A one-dimensional cluster ABCD with contact forces

The real line holds one particle A of mass 3, one particle B of mass 1, one particle C of mass 1 and a fixed centre D. H = Σpᵢ²/2mᵢ + Σgᵢⱼδ(xᵢ − xⱼ) over six pairs (ħ = 1), where g(AB) = −1, g(AC) = −3, g(AD) = −1, g(BC) = 2, g(BD) = −1 and g(CD) = 0. Is ABCD stable, and where is the bottom E of its spectrum?

Decimal bounds, including those on the margin of stability, are rounded outwards (lower ones down, upper ones up). Percentages come from the printed bounds.

A pair of reduced mass μ has the cusp exp(−κ|x|), with κ = −μg: κ(AB) = 1 × 3/4 = 3/4, κ(AC) = 3 × 3/4 = 9/4, κ(AD) = 1 × 3 = 3, κ(BC) = −2 × 1/2 = −1, κ(BD) = 1 × 1 = 1 and κ(CD) = 0 × 1 = 0. So AB is bound at −½ × 3/4 × 1 = −3/8, AC is bound at −½ × 9/4 × 3 = −27/8, AD is bound at −½ × 3 × 1 = −3/2 and BD is bound at −½ × 1 × 1 = −1/2.

Share each particle's kinetic energy equally among its attractive pairs (three for A, two for B, one for C), which then have reduced masses μ(AB) = 18/11, μ(AC) = 9/10, μ(AD) = 9 and μ(BD) = 2. Dropping the BC repulsion leaves E ≥ −Σμg²/2 = −2281/220 ≥ −10.3682.

Barta: E is at least the least Hψ/ψ of any positive ψ. The product ψ of the six cusps cancels every δ, and decays in each gap at the rate a = Σκ of the pairs spanning it. With vᵢ = −∂ᵢ ln ψ/mᵢ, the twelve orderings up to reflection have
ordering | a | v | Hψ/ψ = −Σ½mv² | probability, rounded to sum to 1
ABCD | 6, 21/4, 4 | −2, 3/4, 5/4, 0 | −113/16 | 0.0074
ABDC | 6, 21/4, 5/4 | −2, 3/4, 0, 5/4 | −113/16 | 0.0235
ACBD | 6, 11/4, 4 | −2, 13/4, −5/4, 0 | −193/16 | 0.0140
ACDB | 6, 11/4, 3/4 | −2, 13/4, 0, 3/4 | −185/16 | 0.0749
ADBC | 6, 4, 5/4 | −2, 0, 11/4, 5/4 | −169/16 | 0.0309
ADCB | 6, 4, 3/4 | −2, 0, 13/4, 3/4 | −185/16 | 0.0515
BACD | 3/4, 21/4, 4 | −3/4, −3/2, 5/4, 0 | −71/16 | 0.0589
BADC | 3/4, 21/4, 5/4 | −3/4, −3/2, 0, 5/4 | −71/16 | 0.1883
BCAD | 3/4, 4, 4 | −3/4, −13/4, 0, 0 | −89/16 | 0.0772
BDAC | 3/4, 11/4, 5/4 | −3/4, 0, 1/2, 5/4 | −23/16 | 0.3596
CABD | 5/4, 11/4, 4 | −5/4, −1/2, −5/4, 0 | −31/16 | 0.0674
CBAD | 5/4, 4, 4 | −5/4, −11/4, 0, 0 | −73/16 | 0.0464
The least value, in ACBD, proves E ≥ −193/16 = −12.0625. The probabilities go as 1/Πa, and averaging with their unrounded values gives E ≤ −6495/1424 ≤ −4.5610.

The v need not be a gradient. Squaring ∂ᵢ + mᵢvᵢ proves E ≥ −max Σ½mv² whenever the separation speeds of two neighbours, before and after their exchange, add up to at least −2g: 2 for AB, 6 for AC, 2 for AD, −4 for BC, 2 for BD and 0 for CD. The centre D keeps v = 0. The optimum rounds to this, with v reversed and negated in mirror images.
ordering | v | Σ½mv²
ABCD | −1.74, 1.17, 0.86, 0 | 5.59565
ABDC | −1.85, 0.34, 0, 0.86 | 5.56135
ACBD | −1.13, 2.36, −1.33, 0 | 5.5846
ACDB | −1.44, 2.12, 0, 0.67 | 5.58205
ADBC | −1.37, 0, 2.34, 0.3 | 5.59815
ADCB | −1.49, 0, 2.12, 0.16 | 5.59015
BACD | −0.68, −1.59, 1.76, 0 | 5.57215
BADC | −1.28, −1.47, 0, 1.76 | 5.60935
BCAD | −0.62, −3.16, −0.51, 0 | 5.57515
BDAC | −1.21, 0, 0.53, 2.97 | 5.56385
CABD | −3.09, −0.58, −0.79, 0 | 5.5907
CBAD | −1.38, −2.84, −0.63, 0 | 5.58035
In BDAC, for instance, BD has 1.21 + 0.79 = 2 with DBAC, DA has 0.53 + 1.47 = 2 with BADC and AC has 2.44 + 3.56 = 6 with BDCA. Hence E ≥ −5.60935.

For an upper bound, let the rate in a gap depend freely on the two groups that it separates: a = 5.2 for A–BCD, 0.78 for B–ACD, 2.1 for C–ABD, 4.3 for D–ABC, 5.4 for AB–CD, 3.3 for AC–BD and 3.7 for AD–BC.
ordering | probability, rounded to sum to 1 | v | Σ½mv² | contacts Σga
ABCD | 0.0118 | −26/15, −0.2, 1.1, 0 | 5.132 | −5.2 + 10.8 = 5.6
ABDC | 0.0242 | −26/15, −0.2, 0, 2.1 | 6.732 | −5.2 − 5.4 = −10.6
ACBD | 0.0193 | −26/15, 1.9, −1, 0 | 6.812 | −15.6 + 6.6 − 4.3 = −13.3
ACDB | 0.1064 | −26/15, 1.9, 0, 0.78 | 6.616 | −15.6 − 0.78 = −16.38
ADBC | 0.0352 | −26/15, 0, 1.6, 2.1 | 7.992 | −5.2 − 3.7 + 4.2 = −4.7
ADCB | 0.0949 | −26/15, 0, 2.92, 0.78 | 9.074 | −5.2 + 1.56 = −3.64
BACD | 0.0786 | −0.78, −1.54, 1.1, 0 | 4.467 | −0.78 − 16.2 = −16.98
BADC | 0.1610 | −0.78, −1.54, 0, 2.1 | 6.067 | −0.78 − 5.4 = −6.18
BCAD | 0.1148 | −0.78, −2.92, −0.2, 0 | 4.627 | 1.56 − 11.1 − 4.3 = −13.84
BDAC | 0.2634 | −0.78, 0, 0.4, 2.1 | 2.749 | −0.78 − 3.3 − 6.3 = −10.38
CABD | 0.0478 | −2.1, −0.4, −1, 0 | 2.945 | −6.3 − 3.3 − 4.3 = −13.9
CBAD | 0.0426 | −2.1, −1.6, −0.2, 0 | 3.545 | 4.2 − 3.7 − 4.3 = −3.8
The unrounded entries give E ≤ −5.1032, and sums of 3, 8 and 24 such functions give −5.1402, −5.2382 and −5.2730 (0.65 s).

Against E ≤ −5.2730, relative gaps are 97% for shared kinetic energy, 129% for Barta and 5.9% for the unrounded v, whose bound is −5.5832 (20 ms). Dropping the BC repulsion lowers that to −6.754. Uncertified, the optimum's multipliers (and the trial state) give probability 0.187 (0.231) to BDAC, 0.151 (0.164) to BADC and 0.103 (0.117) to BCAD, the trial state's three likeliest orderings, while ⟨δ⟩ is 0.87 (0.76) for AB, 2.14 (2.16) for AC, 3.37 (3.21) for AD, 0.24 (0.41) for BC, 0.99 (0.89) for BD and 1.15 (1.43) for CD.

The same bound on the fragments gives thresholds of at least −5.1787 for B + ACD, −31/8 for AC + BD, at least −3.3751 for D + ABC, at least −3.0554 for C + ABD, −3/2 for AD + BC, at least −0.5001 for A + BCD and −3/8 for AB + CD. So ABCD is stable, by at least 0.0943, or about 1.8% of |E|.